Temple's bound for Li₄He₂H¹⁶⁺ as a piece of the triangular lattice

Nuclei 1–7, of charges 3, 3, 2, 1, 2, 3, 3, are fixed in the xy plane at (0,0), (0,2), (1,1), (3,1), (5,1), (6,0) and (6,2), with x in units of 0.3 and y in units of 0.3√3. An electron in ℝ³, at distances r₁, …, r₇ from them, has H = −½Δ − 3/r₁ − 3/r₂ − 2/r₃ − 1/r₄ − 2/r₅ − 3/r₆ − 3/r₇ in atomic units. We enclose its ground energy E from a trial function's mean ⟨H⟩ and variance σ².

Bounds are rounded outwards (lower ones down, upper ones up), and gaps come from the printed numbers. Each basis's ⟨H⟩ and Eckart's numerator are rounded up, and ρ and Eckart's denominator down.

The point group D₂h makes the sites within {1,2,6,7} and {3,5} equivalent. The distances, which the sums use unrounded, are
site | to 1 | to 2 | to 3 | to 4 | to 5 | to 6 | to 7 | others' charge/distance, summed | ⟨H⟩ in its 1s orbital
1 | 0 | 1.04 | 0.6 | 1.04 | 1.59 | 1.8 | 2.08 | 11.6 | −15.8
3 | 0.6 | 0.6 | 0 | 0.6 | 1.2 | 1.59 | 1.59 | 17.1 | −16.7
4 | 1.04 | 1.04 | 0.6 | 0 | 0.6 | 1.04 | 1.04 | 18.2 | −12.6

The ground state has no node, so the group leaves it unchanged, and all trial functions below are invariant too. If ρ is at most the next level of that symmetry, then ⟨(H−E)(H−ρ)⟩ ≥ 0, so E ≥ ⟨H⟩ − σ²/(ρ − ⟨H⟩) once ⟨H⟩ < ρ. Birman–Schwinger with N Sturmian shells on each of the 7 sites and a bounded tail certifies these floors under the first three such levels:
N | lowest | second | third | time
2 | −29.9 | −25.2 | −20.8 | 20 ms
4 | −20.6 | −16.3 | −13.2 | 20 ms
6 | −19.2 | −14.6 | −11.3 | 40 ms
8 | −19.0 | −14.3 | −10.9 | 90 ms
12 | −18.9 | −14.1 | −10.8 | 0.7 s
16 | −18.83 | −14.06 | −10.72 | 6.0 s
So take ρ = −14.1.

As a first trial function u, add up
4e^(−4rᵢ²) + 5e^(−25rᵢ²) for i = 1,2,6,7;
e^(−0.8rᵢ²) + 10e^(−4rᵢ²) + 4e^(−25rᵢ²) for i = 3,5;
4e^(−4r₄²) + e^(−25r₄²).
With T = −½Δ and V = T − H, normalized u has ⟨T⟩ = 3.89, ⟨V⟩ = 22.60, ‖Tu‖² = 52.3, 2⟨Tu,Vu⟩ = 252.3 and ⟨V²⟩ = 565.6. So ⟨H⟩ is in [−18.72, −18.71] and σ² = ‖Hu‖² − ⟨H⟩² ≈ 52.3 − 252.3 + 565.6 − 350.3, from unrounded integrals, is at most 15.3, which gives E ≥ −18.72 − 15.3/4.61 ≥ −22.1.

Now give each site Gaussians with exponents 0.2×2.5ʲ, j = 0–31 for s, 1–10 for p, 1–6 for d and 2–4 for f, and keep their combinations of that symmetry; the interval integrals take 12 s. Temple uses the Ritz vector, and Lehmann's bound is Temple's maximized over the basis, which grows in j or in angular momentum, whichever gives the smaller σ². The split is the percentage of σ² within 0.04 of a site, from 0.04 to 0.4, and beyond 0.4 (uncertified).
basis | size | ⟨H⟩ | σ² ≤ | split | Temple | Lehmann | its gap/(−E)
s, j≤3 | 12 | −18.44 | 19.5 | 37/53/10 | −23.0 | −21.4 | 16%
s, j≤6 | 21 | −18.78 | 11.5 | 81/17/2 | −21.3 | −20.1 | 7.0%
s, j≤10 | 33 | −18.789 | 2.85 | 72/22/6 | −19.40 | −19.22 | 2.3%
s, j≤15 | 48 | −18.789 | 1.02 | 23/60/17 | −19.01 | −18.98 | 1.0%
sp, j≤15 | 78 | −18.8137 | 0.340 | 67/22/11 | −18.886 | −18.873 | 0.32%
sp, j≤20 | 93 | −18.8137 | 0.143 | 21/54/25 | −18.845 | −18.840 | 0.14%
spd, j≤20 | 135 | −18.81636 | 0.0255 | 87/10/3 | −18.8218 | −18.8215 | 0.027%
spd, j≤25 | 150 | −18.81636 | 0.00559 | 43/44/13 | −18.8176 | −18.8175 | 0.0061%
spd, j≤31 | 168 | −18.816364 | 0.00345 | 7/71/22 | −18.81710 | −18.81701 | 0.0034%
spdf, j≤31 | 186 | −18.816377 | 0.00228 | 12/71/17 | −18.81687 | −18.81680 | 0.0022%
In the last row Temple's bound is 0.00228/4.72 ≈ 0.00048 under ⟨H⟩, and beats the Sturmian floor −18.83.

Raising the top exponent from 1.8×10⁷ to 1.8×10⁹ divides σ² by 4.6 and lifts Temple's bound by 0.0042, while the unrounded ⟨H⟩ moves by less than 10⁻⁹. A missing cusp costs variance in proportion to (charge × ψ)² at the site. The best ψ has |ψ| = 0.98 at {1,2,6,7}, |ψ| = 1.5 at {3,5} and |ψ| = 0.87 at {4}, which, counting every site, predicts shares of 65%, 34% and 1%; within 0.04 of the sites, the row spd, j≤20 has 66%, 33% and 1%. In the row s, j≤6, Lehmann's vector cuts Temple's error, measured from −18.816377, 1.9-fold although only 76% of it is the wanted state; 23% is the last row's second Ritz state, at −14.0.

Leaving out some of the 186 functions moves the two unrounded bounds as follows:
left out | ⟨H⟩ rises by | Lehmann falls by
j>10 | 4.2×10⁻⁵ | 0.23
exponents up to 0.5 | 7.0×10⁻⁶ | 3.4×10⁻⁵
p | 0.0011 | 0.025
d | 0.0011 | 0.013
f | 1.3×10⁻⁵ | 0.00022
those on {1,2,6,7} | 0.13 | 0.094
those on {3,5} | 0.095 | 1.1
those on {4} | 0.0039 | 0.018

The second level's floor from N = 2, −25.2, is under E itself and can't serve as ρ. With ρ = −16.3 from N = 4, Temple's last gap would be 0.00091 in place of 0.00048. Ignoring symmetry, ρ couldn't exceed the first excited level, about −18.050 (uncertified), which would widen the gap at least 6.1-fold. Lehmann's method with two levels under ρ = −10.8 gives E ≥ −18.81663. Its floor for the second level of this symmetry, with the second Ritz value, puts that level in [−14.03509, −14.03474], which is [4.78128, 4.78189] above E. By Eckart's inequality, at most (⟨H⟩ − E)/(ρ − E) ≤ 0.00026/4.71 ≤ 5.6×10⁻⁵ of the last Ritz vector's squared norm lies outside the true state. Altogether −18.81663 ≤ E ≤ −18.816377.